Bose–Bose mixture on the body-centred cubic lattice at filling 1/4 + 1/4

Each site of the infinite body-centred cubic lattice holds any number of bosons a and b, with n = n_a + n_b. A site has 8 neighbours.
H = −Σ_⟨ij⟩ K_ij + Σ u_i, with K_ij = a_i†a_j + b_i†b_j + h.c. and u = 5n_a(n_a − 1) + 5n_b(n_b − 1) + 5n_a n_b.
Bound e, the lowest energy per site at mean density ⟨n_a⟩ = 1/4 and ⟨n_b⟩ = 1/4.

Bounds are rounded outwards (lower ones down, upper ones up). Gaps come from the printed numbers.

Anderson's bound writes H as a sum of overlapping cluster Hamiltonians h, each at least its lowest level. A chemical potential handles the density: replacing u by v = u + 6n shifts e by 3. Each h conserves N = Σ n, so small N can be diagonalized (levels at or near the minimum are rounded down, to certified floors). For the tail of large N, h is bounded by a sum of one-site floors, since ±K_ij ≤ n_i + n_j, and minimizing over the composition gives u ≥ (15/4)n² − 5n.
A bond has h = −K₁₂ + (1/8)(v₁ + v₂). On |a, b⟩, |ab, 0⟩ (symmetrized) it is [3/2, −2; −2, 17/8]. For N = 0…3 the lowest levels, with their (N_a, N_b), are 0, −0.2501 (1, 0), −0.212 (1, 1), 0.375 (2, 1). For whole n the floor is 0.46875n² − 0.875n ≥ 0.6n − 1.075 on each end, so h ≥ 0.6N − 2.15, which is at least 0.25 from N = 4 on. So e ≥ −3 + 4 × (−0.2501) ≥ −4.001.

Trial states bound e from above. The best Gutzwiller product of one-site states that was found has probabilities P(0), P(1), … ≈ 0.564, 0.375, 0.058, 0.003, <0.001, … with |⟨a⟩| = 0.49 and |⟨b⟩| = 0.49. From its unrounded amplitudes, on-site energy 0.471 and hopping −3.816 give e ≤ −3.345. Products of clusters of 2 sites, holding 1/8 of the bonds, give −3.347. Those of 3 sites, holding 1/6 of the bonds, give −3.348.

In the table, a cluster's bonds first have equal weights within a class, each with its share of its ends. Then each u, n_a, n_b and bond gets its own weight. The chemical potential is optimized for every entry. Sectors up to the listed N are certified one by one, on symmetric states, which hold the lowest level by Perron–Frobenius. Gaps from the reweighted bounds to −3.348 are relative to T = 3.82, the size of the hopping energy in the cluster product.
clusters | sites | N ≤ | states in the largest sector | e ≥ (equal) | e ≥ (reweighted) | gap | seconds
bonds | 2 | 18 | 50 | −4.001 | −4.001 | 17% | 0.8
pairs of adjacent bonds | 3 | 7 | 78 | −3.763 | −3.763 | 11% | 0.3
4-rings | 4, 4 | 8 | 177 | −3.742 | −3.742 | 10% | 0.7

For the 4-rings, leaving the weights of n, of u or of the bonds unoptimized gives −3.742, −3.742 or −3.742. With all weights free, also making equivalent sites agree on every P(n) up to n = 4 adds nothing visible. Thus −3.742 ≤ e ≤ −3.348.

With the hopping scaled by s, using reweighted 4-rings:
s | e ≥ | Gutzwiller e ≤
1/4 | −0.837 | −0.647
1/2 | −1.782 | −1.488
3/4 | −2.757 | −2.401
5/4 | −4.732 | −4.306
3/2 | −5.725 | −5.277
2 | −7.717 | −7.236
As e is concave in s, the true hopping energy at s = 1 is at least (−7.717 + 3.348)/1 = −4.369 and at most (−3.348 + 0.837)/0.75 = −3.348.